Positive kernels for the spin-½ chain with Ising couplings 1/r³ and a transverse field

Each site n ∈ ℤ has a spin Sₙ of length ½ (ħ = 1), and

H = Σₙ Σᵣ J(r) SˣₙSˣₙ₊ᵣ + Σₙ [−0.75 Sᶻₙ],

with J(r) = 1/r³ for every r ≥ 1. Bound the ground-state energy per site, e, with no cut-off on the range.

Bounds are rounded outwards (lower ones down, upper ones up), and each term of a lower bound, such as the self-energy, is rounded down. Gaps and percentages come from the printed numbers.

For a block of ℓ adjacent spins with total spin T, let Q(ℓ) = (Tˣ)² ≥ 0. Summed over positions, it holds each pair at distance r < ℓ with weight 2(ℓ − r), and each (Sˣₙ)² with weight ℓ. Since J = 1, 1/8, 1/27, 1/64, 1/125, 1/216, … is convex, the numbers a(ℓ) = [J(ℓ − 1) − 2J(ℓ) + J(ℓ + 1)]/2 are positive: a(4) ≈ 0.00689, a(5) ≈ 0.00213, a(6) ≈ 0.000828, a(7) ≈ 0.000376, …. Per site, the sum of a(ℓ)Q(ℓ) over ℓ ≥ 4 is ½G(0) (Sˣₙ)² + Σᵣ G(r) SˣₙSˣₙ₊ᵣ, where G equals J for r ≥ 3 and continues inwards along a straight line, G(2) = 101/1728, G(1) = 23/288 and G(0) = 175/1728. G is called a positive kernel because this operator is nonnegative. Odd blocks have half-integer spin and Q ≥ 1/4, so it is even at least (1/4)[a(5) + a(7) + …] ≥ 0.0006.

Taking that operator out of H leaves J − G = 265/288 at r = 1 and 115/1728 at r = 2, the short-range terms, and the self-energy −(175/3456) (Sˣₙ)² = −175/13824. Apart from that constant, this is the sum of the translates of

K = (265/576) (Sˣ₁Sˣ₂ + Sˣ₂Sˣ₃) + (115/1728) Sˣ₁Sˣ₃ − (1/4) (Sᶻ₁ + Sᶻ₂ + Sᶻ₃),

and so at least K's lowest level per site. The sectors of K begin at −0.42362 for even parity of the number of steps down from all spins up and −0.296 for odd. So e ≥ −0.4237 − 0.0127 + 0.0006 = −0.4358.

A matrix-product state of bond dimension 24, with blocks of over 49 spins bounded piecewise by Cauchy–Schwarz, gives e ≤ −0.41386. It has ⟨Q(4)⟩ = 0.62, ⟨Q(5)⟩ = 0.75, ⟨Q(6)⟩ = 0.88, ⟨Q(7)⟩ = 1.01 and ⟨Q(12)⟩ = 1.67. Its Σ a(ℓ)[⟨Q(ℓ)⟩ − min Q(ℓ)] over 4 ≤ ℓ ≤ 49 is 0.0070, which is 32% of the gap from −0.41386 down to −0.4358.

Using only blocks with ℓ ≥ 6 gives G(0), …, G(4) ≈ 0.0249, 0.0215, 0.0181, 0.0147, 0.01137, so J − G ≈ 0.9785, 0.1069, 0.0223, 0.0043. Sharing each remaining term unevenly among its copies on five spins gives

K = 0.21 Sˣ₁Sˣ₂ + 0.27925 Sˣ₂Sˣ₃ + 0.27925 Sˣ₃Sˣ₄ + 0.21 Sˣ₄Sˣ₅ + 0.06 Sˣ₁Sˣ₃ − 0.0131 Sˣ₂Sˣ₄ + 0.06 Sˣ₃Sˣ₅ + 0.01115 Sˣ₁Sˣ₄ + 0.01115 Sˣ₂Sˣ₅ + 0.0043 Sˣ₁Sˣ₅ − 0.005 Sᶻ₁ − 0.31 Sᶻ₂ − 0.12 Sᶻ₃ − 0.31 Sᶻ₄ − 0.005 Sᶻ₅.

The sectors of K begin at −0.4132 for even parity and −0.410 for odd. So e ≥ −0.4132 − 0.0032 (self-energy) + 0.0001 (odd blocks) − 0.0001 (rounding of the couplings) = −0.4164.

Below, couplings that fit in a cluster are bounded by minimizing over density matrices with equal left and right marginals. The longer ones are each set to their least value, −0.25 J(r), or absorbed in a kernel that equals J at those distances. It is the straight line, or an optimized one that may hold any squares of weighted sums of 25 adjacent spins and reweight the odd blocks. A gap is the distance to −0.41386 as a fraction of |e| ≈ 0.41386.

spins | ΣJ beyond the cluster | bond by bond | gap | straight line | gap | optimized | gap | its time
3 | 0.077 | −0.435 | 5.1% | −0.426 | 2.9% | −0.4231 | 2.2% | 0.08 s
4 | 0.040 | −0.428 | 3.4% | −0.4188 | 1.2% | −0.4183 | 1.1% | 0.07 s
5 | 0.024 | −0.4201 | 1.5% | −0.4162 | 0.57% | −0.4155 | 0.40% | 0.07 s
6 | 0.016 | −0.4187 | 1.2% | −0.4152 | 0.32% | −0.4149 | 0.25% | 0.1 s
7 | 0.012 | −0.4170 | 0.76% | −0.41462 | 0.18% | −0.41434 | 0.12% | 1 s

Altogether −0.41434 ≤ e ≤ −0.41386. The lower bound comes from the table's optimized entry for seven spins, by a separate certificate that is not printed. On seven spins the optimized kernel leaves a gap of 0.00048, 6.5 times smaller than the 0.00314 from bounding far bonds one by one. The kernels there, and the uncertified means of SˣₙSˣₙ₊ᵣ, are:

r | J | straight-line G | optimized G | mean with the optimized G | in the trial state
0 | – | 0.0097 | 0.0055 | – | –
1 | 1.0 | 0.0087 | 0.0041 | −0.080 | −0.079
2 | 0.13 | 0.0077 | 0.0031 | 0.033 | 0.030
3 | 0.037 | 0.0068 | 0.0026 | −0.020 | −0.014
4 | 0.016 | 0.0058 | 0.0024 | 0.020 | 0.006
5 | 0.0080 | 0.0048 | 0.0024 | −0.032 | −0.003
6 | 0.0046 | 0.0039 | 0.0027 | 0.078 | 0.002